Quantum Max Cut on an open chain of 9

On 9 qubits, hᵢⱼ = (1 − SWAPᵢⱼ)/2 projects on a singlet. Bound the top eigenvalue λ of Σ hᵢⱼ over the 8 edges 1–2, 2–3, 3–4, 4–5, 5–6, 6–7, 7–8, 8–9.

Bounds are rounded outwards (lower ones down, upper ones up). Percentages come from the printed bounds, and the share of λ that the matching achieves is rounded down.

Any state's score bounds λ from below. A maximum cut, {1,3,5,7,9} | {2,4,6,8}, takes every edge, and scores 8/2 as a product state. Singlets on the matching 2–3, 4–5, 6–7, 8–9 leave 1/4 on the other edges, and score 4 + 4/4 = 5.

From above, a star of d edges has Σh ≤ (d+1)/2, so the positive parts of 2⟨h⟩ − 1 form a fractional matching. Its dual, yᵢ + yⱼ ≥ 1 with y = 1 on {2,4,6,8} (0 elsewhere), gives λ ≤ (8 + 4)/2 = 6.

Squares of Hermitian operators are nonnegative, and expand by h² = h and {hᵢⱼ, hᵢₖ} = (hᵢⱼ + hᵢₖ − hⱼₖ)/2. Images are under (1 9)(2 8)(3 7)(4 6).
  (3 − 2(h₁₂ + h₂₃))² = 9 − 6(h₁₂ + h₂₃) − 2h₁₃, weight 1, 2 images
  (3 − 2(h₃₄ + h₄₅))² = 9 − 6(h₃₄ + h₄₅) − 2h₃₅, weight 1, 2 images
The weighted sum is ≥ 0, with constant 2×9 + 2×9 = 36. Dropping non-edges, each coefficient of −h should reach 6:
  1–2, 8–9: 6
  2–3, 7–8: 6
  3–4, 6–7: 6
  4–5, 5–6: 6
So λ ≤ 36/6 = 6.

Diagonalization certifies 5.73632 ≤ λ ≤ 5.73633. Measured from the lower end, the stars are 4.6% off and these squares 4.6%. At level k of a hierarchy, a semidefinite program finds the best sum of squares of degree-k polynomials in Paulis or swaps:
  Pauli level 1 (20 moments): λ ≤ 8.0001, 39% off
  swap level 1 (218 moments): λ ≤ 5.7859, 0.86% off
  Pauli level 2 (218 moments, 0.1 s): λ ≤ 5.7387, 0.041% off
  swap level 1 plus products of two edges (353 moments, 0.2 s): λ ≤ 5.73637, <0.001% off

Uncertified ⟨h⟩ at swap level 1 (in brackets, the top eigenstate), for one edge of each symmetry class: 0.86 (0.87) on 1–2, 0.60 (0.58) on 2–3, 0.74 (0.75) on 3–4, 0.69 (0.67) on 4–5. The relaxation puts 4.005 on the 10 pairs within {1…5}, where a total spin ≥ 1/2 allows (5 − 1)(5 + 3)/8 = 4. That constraint with its symmetry images gains almost nothing.

Total spin 9/2 scores 0. For each lower total spin S, the top eigenvalue, and its bound from swap level 1 with ⟨hS²⟩ = S(S+1)⟨h⟩ imposed:
  S = 7/2, irrep [8,1], dimension 9 − 1 = 8: x/2 ≈ 1.940, where x³ − 6x² + 9x − 3 = 0; bound 1.986
  S = 5/2, irrep [7,2], dimension 36 − 9 = 27: 3.671; bound 3.851
  S = 3/2, irrep [6,3], dimension 84 − 36 = 48: 5.006; bound 5.188
  S = 1/2, irrep [5,4], dimension 126 − 84 = 42: 5.736; bound 5.784
Only S = 1/2 has a bound reaching λ.

By the printed squares alone, the matching achieves 5/6 ≥ 83.3% of λ.